Onsager's bound for 72 ions in an anisotropic harmonic trap

72 classical point ions move in three dimensions, each of charge q = 1. A pair at distance r has the energy qq′/r, and the trap gives each particle (x² + y² + 9z²)/2. Enclose the lowest energy E₀.

Bounds are rounded outwards (lower ones down, upper ones up), and the balanced spring constants down. Gaps come from the printed bounds.

Onsager's idea is to smear each charge over a ball of radius a. By Newton's theorem that can only lower the repulsions, and it adds the self-energy 3q²/(5a). The result is a charged fluid, whose energy is convex in its density, so it can't lie below the fluid's equilibrium.

The fluid. A uniform ellipsoid with charge Q = 72 cancels the trap if its semi-axes have the product 3Q/11 = 216/11 and its depolarizing factors are 1/11, 1/11 and 9/11. The semi-axes X, Y, Z = 5.24562, 5.24562, 0.71363 balance spring constants of 0.99999, 0.99999, 8.99987, just below the true ones, which keeps the bound valid. Its energy is 0.9Q² R_F(X², Y², Z²) = 4665.6 × 0.27599985 ≈ 1287.70, with Carlson's elliptic integral.

Smearing also raises a particle's trap energy by (11/10)qa². The two costs are least at a³ = (3/11)q, when the ball has the fluid's density, and then total 0.9q²/a. So a = 0.6485, and with the unrounded a each particle costs 1.38782. Subtracting 99.92 gives E₀ ≥ 1187.78.

The best of 300 numerical descents gives 1187.78 ≤ E₀ ≤ 1190.90. Smearing adds 6.056 to each of its second moments Σqx², which the table compares with the fluid's.
axis | fluid's edge | farthest particle | fluid's moment | crystal's | smeared crystal's
x | 5.25 | 4.45 | 396.2 | 389.4 | 395.5
y | 5.25 | 4.45 | 396.2 | 388.6 | 394.7
z | 0.71 | 0.34 | 7.333 | 1.766 | 7.822

Overlapping balls account for 9.7% of the gap (uncertified, from unrounded values): 173 pairs within 1.30, the closest at 1.00. The rest is the smeared crystal's energy above the fluid's. Relative to the correlation energy, 96.80, by which the crystal undercuts the 1287.70 of the fluid, the gap is 3.2%. Other shapes, each at its best size, do no better:
smearing | lower bound | gap
hollow spheres | 1182.79 | 8.4%
Gaussian clouds | 1184.39 | 6.7%

By the virial theorem the trap holds a third of E₀, so in any ground state its energy is between 395.92 and 396.97.